Necessary and sufficient conditions for the well e^(−r³) to bind in two dimensions

In the continuum in two dimensions, H = −∇² − g v(r) (ħ = 1, mass ½), with v(r) = e^(−r³). For angular momenta m = 1, 2, 4, 5, 6, 7 and 15, bound the coupling at which the first bound state appears.

Bounds and their coefficients are rounded outwards (lower bounds down, sufficient couplings up). The table of lower bounds and the errors come from the printed numbers.

With t = ln r and λ = m, a sector binds exactly when some w(t), which stands for the radial function, has ∫(w′² + λ²w²) dt < g∫q w² dt, where q = r²v. Hölder's inequality and the sharp Sobolev inequality on the line then require g^p I(p) ≥ C(2λ)^(2p−1), with I(p) = ∫q^p dt and C = p^p Γ(p)²/((p − 1)^(p−1) Γ(2p)) (Glaser–Martin–Grosse–Thirring). p = 1 is Bargmann's condition.

I(1) = ∫ r e^(−r³) dr ≈ 0.451373, so g ≥ 4.4309λ
I(5/4) = ∫ r^(3/2) e^(−5r³/4) dr ≈ 0.312415, so g ≥ 6.5399λ^(6/5)
I(3/2) = ∫ r²e^(−3r³/2) dr = 2/9 ≈ 0.222222, so g ≥ 6.9607λ^(4/3)
I(2) = ∫ r³e^(−2r³) dr ≈ 0.118126, so g ≥ 6.7193λ^(3/2)
I(3) = ∫ r⁵e^(−3r³) dr = 1/27 ≈ 0.0370370, so g ≥ 5.7929λ^(5/3)
I(4) = ∫ r⁷e^(−4r³) dr ≈ 0.0124394, so g ≥ 5.1379λ^(7/4)
I(6) = ∫ r¹¹e^(−6r³) dr = 1/648 ≈ 0.00154321, so g ≥ 4.3889λ^(11/6)
p → ∞ is Hardy's bound. q peaks at r ≈ 0.874, where dq/dr = (2r − 3r⁴)e^(−r³) vanishes, and q ≤ 0.39182 gives g ≥ 2.5521λ².

The resulting lower bounds on g are:
m | p = 1 | 5/4 | 3/2 | 2 | 3 | 4 | 6 | ∞
1 | 4.43 | 6.53 | 6.96 | 6.71 | 5.79 | 5.13 | 4.38 | 2.55
2 | 8.86 | 15.0 | 17.5 | 19.00 | 18.39 | 17.2 | 15.6 | 10.2
4 | 17.7 | 34.5 | 44.1 | 53.7 | 58.38 | 58.12 | 55.7 | 40.8
5 | 22.1 | 45.1 | 59.5 | 75.1 | 84.6 | 85.89 | 83.9 | 63.8
6 | 26.5 | 56.1 | 75.8 | 98.7 | 114.7 | 118.18 | 117.2 | 91.8
7 | 31.0 | 67.5 | 93.2 | 124 | 148.3 | 154.7 | 155.48 | 125
15 | 66.4 | 168 | 257 | 390 | 528 | 587 | 628 | 574

Any trial w gives a sufficient coupling, the left side's integral over the right's. Calogero's has a kink at r = R, and the Sobolev optimizers are smooth.
m = 1: min(r/R, R/r) with R = 0.79 gives 2/0.23701, or 8.44. √sech(2 ln(r/0.75)) gives (3π/4)/0.331907, or 7.099.
m = 2: min(r/R, R/r)² with R = 0.82 gives 4/0.15650, or 25.6. sech(2 ln(r/0.78)) gives (16/3)/0.275720, or 19.344.
m = 4: min(r/R, R/r)⁴ with R = 0.86 gives 8/0.090500, or 88.4. sech²(2 ln(r/0.81)) gives (64/5)/0.216696, or 59.07.
m = 5: min(r/R, R/r)⁵ with R = 0.86 gives 10/0.074278, or 134.7. sech³(5 ln(r/0.82)/3) gives (128/7)/0.211360, or 86.52.
m = 6: min(r/R, R/r)⁶ with R = 0.86 gives 12/0.062840, or 191. sech³(2 ln(r/0.83)) gives (768/35)/0.184189, or 119.14.
m = 7: min(r/R, R/r)⁷ with R = 0.86 gives 14/0.054380, or 258. sech⁵(7 ln(r/0.82)/5) gives (1024/33)/0.197252, or 157.32.
m = 15: min(r/R, R/r)¹⁵ with R = 0.86 gives 30/0.025937, or 1157. sech⁸(15 ln(r/0.85)/8) gives (196608/2431)/0.1260743, or 641.49.

A validated node count gives the true thresholds, and relative errors are measured from the middle of its interval. The table has them for the better upper bound and for the best finite p above. Its last columns share out the latter's loss, unless that is negligible, between the two inequalities, in the true state (uncertified).
m | between | upper bound's error | p | its error | Hölder's share | Sobolev's
1 | 7.0711 and 7.0712 | 0.39% | 3/2 | 1.6% | 81% | 19%
2 | 19.2665 and 19.2666 | 0.40% | 2 | 1.4% | 78% | 22%
4 | 58.888 and 58.889 | 0.31% | 3 | 0.86% | 73% | 27%
5 | 86.325 and 86.326 | 0.23% | 4 | 0.50% | 72% | 28%
6 | 118.854 and 118.855 | 0.24% | 4 | 0.57% | 70% | 30%
7 | 156.480 and 156.481 | 0.54% | 6 | 0.64% | 59% | 41%
15 | 641.128 and 641.129 | 0.056% | 6 | 2.0% | 55% | 45%